An electron in a ring with a magnetic field and a Neumann wall: local-energy bounds

In effective atomic units, H = ½(−i∇ + A)² acts in the 2D continuum region 3 < r < 6, with ∂ψ/∂r = 0 at r = 3 and ψ = 0 at r = 6. The vector potential A_φ = 0.125r describes a uniform field B = 0.25. States go as e^(imφ). Bound E, the lowest level with m = 0, from both sides. Levels are counted within that sector.

Bounds, including intermediate ones, are rounded outwards (lower ones down, upper ones up). Gaps and shortfalls come from the printed numbers.

Here ½(m/r + A_φ)² = 0.0078125r². Since 0.0078125r² ≥ 9/128, and the lowest level without it is at least 0.1788, E ≥ 0.2491.

Put r = 3 + 3x and write the radial function as f(x). On 0 < x < 1,
  Hf = [−(64 + 64x)f″ − 64f′ + (81 + 243x + 243x² + 81x³)f]/(1152 + 1152x).
The boundary conditions are f′(0) = 0 and f(1) = 0. If f > 0 inside, E lies between the extremes of the local energy e = Hf/f (Barta). For e to stay finite, f needs f″(1) = −½f′(1).

Degree 3 allows:
  f = (1 − x)(3 + 3x − 2x²) = 3 − 5x² + 2x³,
  f′ = −10x + 6x²,
  f″ = −10 + 12x,
  (1152 + 1152x)·Hf = 883 + 1241x − 828x² − 810x³ − 729x⁴ + 81x⁵ + 162x⁶,
  e = (883 + 2124x + 1296x² + 486x³ − 243x⁴ − 162x⁵)/(3456 + 6912x + 1152x² − 2304x³).
Expand both polynomials in x^j(1 − x)^(5 − j):
j | numerator | denominator | ratio
0 | 883 | 3456 | 0.255
1 | 6539 | 24192 | 0.270
2 | 18622 | 63360 | 0.294
3 | 25948 | 77184 | 0.336
4 | 17528 | 43776 | 0.400
5 | 4384 | 9216 | 0.476
The denominators are positive, so f has no other zero and e is a weighted mean of the ratios. Rows 0 and 5 prove 0.255 ≤ E ≤ 0.476.

Degree 6 does better:
  f = (1 − x)(83 + 83x − 91x² + 3x³ + 24x⁴ − 6x⁵) = 83 − 174x² + 94x³ + 21x⁴ − 30x⁵ + 6x⁶,
  f′ = −348x + 282x² + 84x³ − 150x⁴ + 36x⁵,
  f″ = −348 + 564x + 252x² − 600x³ + 180x⁴,
  (1152 + 1152x)·Hf = 28995 + 28617x − 64197x² − 11049x³ + 18741x⁴ − 2403x⁵ + 5913x⁶ − 4131x⁷ − 972x⁸ + 486x⁹,
  e = (9665 + 19204x − 2195x² − 5878x³ + 369x⁴ − 432x⁵ + 1539x⁶ + 162x⁷ − 162x⁸)/(31872 + 63744x − 3072x² − 33792x³ + 10368x⁴ + 6912x⁵ − 2304x⁶).
Expand both polynomials in x^j(1 − x)^(8 − j):
j | numerator | denominator | ratio
0 | 9665 | 31872 | 0.30324
1 | 96524 | 318720 | 0.30285
2 | 402853 | 1335552 | 0.30164
3 | 925476 | 3071232 | 0.30134
4 | 1286744 | 4257408 | 0.30224
5 | 1111744 | 3664896 | 0.30335
6 | 584656 | 1927680 | 0.30330
7 | 172608 | 571392 | 0.30208
8 | 22272 | 73728 | 0.30208
Rows 3 and 5, rounded outwards, prove 0.30133 ≤ E ≤ 0.30335. Subdivision sharpens that to 0.30203 ≤ E ≤ 0.30325, with e least near x = 0.30.

The next level in the sector is Δ ≈ 1.14 higher. Polynomials fitted to flatten e about a numerical solution's energy, checked exactly, give:
degree | lower | upper | gap/Δ | seconds
5 | 0.2987 | 0.3068 | 0.0071 | 0.007
7 | 0.30229 | 0.30257 | 2.5e-4 | 0.01
9 | 0.30243191 | 0.30243275 | 7.4e-7 | 0.02

At E ≈ 0.3024 the eigenfunction's series begins 1 − 2.09x² + 1.12x³ + 0.205x⁴ − 0.162x⁵, and f/83 begins 1 − 2.10x² + 1.13x³ + 0.253x⁴ − 0.361x⁵. The printed f of degree 6 has ⟨r⟩ ≈ 3.908, against 3.908 for the eigenfunction (both uncertified). Its bounds are 0.0011 Δ apart, while its mean energy is only 2.3e-8 Δ above E (from unrounded values). The comparison bound falls short of the best upper bound by 0.047 Δ (potential's minimum).

Local-energy bounds on the same level as the outer wall moves:
outer wall's r | lower | upper
5.1 | 0.4495 | 0.4496
5.7 | 0.3342 | 0.3343
6 | 0.3024 | 0.3025
6.9 | 0.2532 | 0.2533